Temple and Schur bounds for Cr₄Cu as a trigonal bipyramid without equatorial bonds

Sites 1, 2, 4, 5 are Cr³⁺ (s = 3/2); site 3 is Cu²⁺ (s = 1/2). H = Σ J Sᵢ·Sⱼ over 6 bonds (model values, cm⁻¹):
J = 20 on 3–5
J = 18 on 3–4
J = 9 on 2–4
J = 8 on 1–4, 1–5, 2–5
Bound E(S), the lowest energy of total spin S, and find the ground state's spin.

Bounds are rounded outwards (lower ones down, upper ones up), and the squared elements w and the terms of Schur's sum are rounded up. Errors and differences come from the printed numbers.

With S(…) summing spins, H is H₀ = 18 S₃·S(4,5) + 8 S(1,2)·S(3,4,5) plus V = −8 S₁·S₃ − 8 S₂·S₃ + S₂·S₄ + 2 S₃·S₅. If S(1,2), S(4,5) and S(3,4,5) have spins a, b and c, H₀ has Kambe's levels ε = −4 a(a+1) − 9 b(b+1) + 5 c(c+1) + 4 S(S+1) − 6.75. Piece by piece,
  −8 S₁·S₃ ≥ −8×(3/2)×(1/2) = −6
  −8 S₂·S₃ ≥ −8×(3/2)×(1/2) = −6
  S₂·S₄ ≥ −(3/2)×(3/2 + 1) = −3.75
  2 S₃·S₅ ≥ −2×(1/2)×(3/2 + 1) = −2.5
So V ≥ −6 − 6 − 3.75 − 2.5 = −18.25.

By Weyl, a sector's nth level is at least its nth ε − 18.25; ρ is this bound for n = 2. Its first Kambe state has ⟨H⟩ = η ≥ E, where each bond of V adds J × projection factors × the dot product of the groups it joins. V's squared elements w to other states follow from 6j symbols, and only nonzero ones are listed. Temple gives E ≥ η − Σw/(ρ − η) if η < ρ. The Schur complement gives E ≥ L if L < ρ and Σ w/(ε − 18.25 − L) ≤ η − L.

S = 1/2, 13 multiplets: (a, b, c) = (3, 3, 5/2) at ε = −116, (2, 3, 5/2) at −92, (3, 3, 7/2) at −81, (2, 2, 3/2) at −63, …
  η = −116 − 8×(1/2)×(−1/7)×(−10) − 8×(1/2)×(−1/7)×(−10) + 1×(1/2)×(4/7)×(−10) + 2×(1/2)×(−2) = −926/7, between −132.2858 and −132.2857, and ρ = −110.25.
  To (2, 3, 5/2) at −92: w = (−8 + 8 + 4×1)²×1/112 < 0.1429
  To (3, 3, 7/2) at −81: w = (−2×8 − 2×8 − 1)²×3/196 < 16.67
  To (2, 2, 3/2) at −63: w = 147/200 = 0.735
  To (3, 2, 5/2) at −62: w = (4×1 + 7×2)²×1/112 < 2.893
  To (2, 2, 5/2) at −38: w = 1/400 = 0.0025
  Temple: E ≥ −132.2858 − 20.4434/22.0357 ≥ −133.214.
  Schur: L = −132.858 works, as 0.1429/22.608 + 16.67/33.608 + 0.735/51.608 + 2.893/52.608 + 0.0025/76.608 ≤ 0.0064 + 0.4961 + 0.0143 + 0.055 + 0.0001 = 0.5719 ≤ 0.5722.

S = 3/2, 20 multiplets: (a, b, c) = (3, 3, 5/2) at ε = −104, (2, 3, 5/2) at −80, (3, 2, 3/2) at −75, (3, 3, 7/2) at −69, …
  η = −104 − 8×(1/2)×(−1/7)×(−17/2) − 8×(1/2)×(−1/7)×(−17/2) + 1×(1/2)×(4/7)×(−17/2) + 2×(1/2)×(−2) = −827/7, between −118.1429 and −118.1428, and ρ = −98.25.
  To (2, 3, 5/2) at −80: w = (−8 + 8 + 4×1)²×8/245 < 0.5225
  To (3, 2, 3/2) at −75: w = 21/50 = 0.42
  To (3, 3, 7/2) at −69: w = (−2×8 − 2×8 − 1)²×45/784 < 62.51
  To (2, 2, 3/2) at −51: w = 147/250 = 0.588
  To (3, 2, 5/2) at −50: w = (17×1 + 35×2)²×1/2800 < 2.704
  To (2, 3, 7/2) at −45: w = (−2×8 + 2×8 + 1)²×3/3920 < 0.0007654
  To (2, 2, 5/2) at −26: w < 0.009143
  Temple: E ≥ −118.1429 − 66.7544084/19.8928 ≥ −121.499.
  Schur: L = −120.147 works, as 0.5225/21.897 + 0.42/26.897 + 62.51/32.897 + 0.588/50.897 + 2.704/51.897 + 0.0007654/56.897 + 0.009143/75.897 ≤ 0.0239 + 0.0157 + 1.9002 + 0.0116 + 0.0522 + 0.0001 + 0.0002 = 2.0039 ≤ 2.0041.

Diagonalization certifies −132.58962 ≤ E(1/2) ≤ −132.58961. Errors from that upper end, relative to η − E ≈ −132.2857 + 132.58961 = 0.30391, with Schur and Ritz keeping the lowest Kambe states exactly:
  Weyl: ≥ −134.25 (546%)
  Temple: ≥ −133.214 (205%)
  1 state: ≥ −132.858 (88%), ≤ −132.2857 (100%)
  2 states: ≥ −132.855 (87%), ≤ −132.290 (98.6%)
  3 states: ≥ −132.613 (7.7%), ≤ −132.544 (15%)
  5 states: ≥ −132.58975 (0.046%), ≤ −132.58924 (0.12%)
Second-order perturbation theory, −132.2857 − 0.1429/24 − 16.67/35 − 0.735/53 − 2.893/54 − 0.0025/78 ≈ −132.835, is too low by 81% of η − E.

For other spins Weyl gives E(5/2) ≥ −102.25 from (3, 3, 5/2), E(7/2) ≥ −74.25 from (3, 3, 5/2), E(9/2) ≥ −38.25 from (3, 3, 5/2), and no less for the rest. So S = 1/2 is lowest, by between −120.147 + 132.58961 = 12.44261 and −118.1428 + 132.58962 = 14.44682 cm⁻¹.